An electron in a nanocrystal of tetrahedral symmetry with 20 facets

In nm, the crystal is cut out by x + y ≤ 6, x + y − z ≤ 7 and x + y + z ≤ 8, with their images under permutations of x, y and z and changes of two signs. Bound the lowest eigenvalue λ of the continuum −∇² with hard walls, and the confinement energy 38.1λ/m meV for an effective mass of m = 0.067 electron masses.

Bounds are rounded outwards (lower ones down, upper ones up). Gaps, percentages and energies in meV come from the printed bounds.

facet | copies | corners | area | distance from (0, 0, 0) | copies×area/distance
x + y = 6 | 12 | (6, 0, 0), (5, 1, −1), (1, 5, −1), (0, 6, 0), (2, 4, 2), (4, 2, 2) | 13√2 | 3√2 | 52
x + y − z = 7 | 4 | (1, 1, −5), (1, 5, −1), (5, 1, −1) | 8√3 | 7√3/3 | 96/7
x + y + z = 8 | 4 | (4, 2, 2), (2, 4, 2), (2, 2, 4) | 2√3 | 8√3/3 | 3

The volume is 312 + 224/3 + 64/3 = 408, and a ball of that volume has a lower level (Faber–Krahn), so λ ≥ 0.4662. A trial state that is constant on scaled copies of the surface gives λ ≤ π²Σ(area/distance)/(3×volume) ≈ π²×68.714/(3×408.00), at most 0.5541.

The section at height z or −z has the area S = 72 − 4z² for 0 ≤ z ≤ 1, 83 − 14z − z² for 1 ≤ z ≤ 2, 103 − 30z + 2z² for 2 ≤ z ≤ 4, 119 − 38z + 3z² for 4 ≤ z ≤ 5 and 144 − 48z + 4z² for 5 ≤ z ≤ 6. By Faber–Krahn in the plane it costs at least V = (2.4048255…)²π/S, so the lowest level of −f″ + Vf is a lower bound. With each slab's least V, integrate −f″ + Vf = 0.419f downwards from f(6) = 0:

down to z | largest S | V ≥ | −f′/f
5.6 | 0.6400 | 28.3 | 5.44
5.2 | 2.560 | 7.09 | 2.83
4.8 | 5.720 | 3.17 | 1.90
4.4 | 9.880 | 1.83 | 1.42
4 | 15.00 | 1.21 | 1.12
3.6 | 20.92 | 0.868 | 0.899
3.2 | 27.48 | 0.661 | 0.734
2.8 | 34.68 | 0.523 | 0.600
2.4 | 42.52 | 0.427 | 0.487
2 | 51.00 | 0.356 | 0.386
1.6 | 58.04 | 0.313 | 0.297
1.2 | 64.76 | 0.280 | 0.215
0.8 | 69.44 | 0.261 | 0.140
0.4 | 71.36 | 0.254 | 0.069
0 | 72.00 | 0.252 | 0.0016

With no node and f still growing at the middle, λ ≥ 0.419. Among states even under x ↔ y and x ↔ −y, Liu's Crouzeix–Raviart bound (11858 faces) puts the first two levels above 0.455 and 0.859. Given the second, Lehmann–Goerisch turns each Ritz upper bound into a lower one, here with polynomials on 58 tetrahedra:

degree | functions | lower | upper | gap/upper | time
2 | 68 | 0.472 | 0.505 | 6.5% | 10 ms
3 | 238 | 0.4895 | 0.4914 | 0.39% | 20 ms
4 | 576 | 0.49037 | 0.49078 | 0.084% | 50 ms
6 | 1988 | 0.490591 | 0.490654 | 0.013% | 0.3 s

With 0.490591 ≤ λ ≤ 0.490654, the energy is 278.977 to 279.014 meV, of which Faber–Krahn proves 95% and the slices 85%. The lowest level that is odd under x ↔ y lies in [0.9937, 0.9955], by the same method, so it is 286.0 to 287.2 meV higher.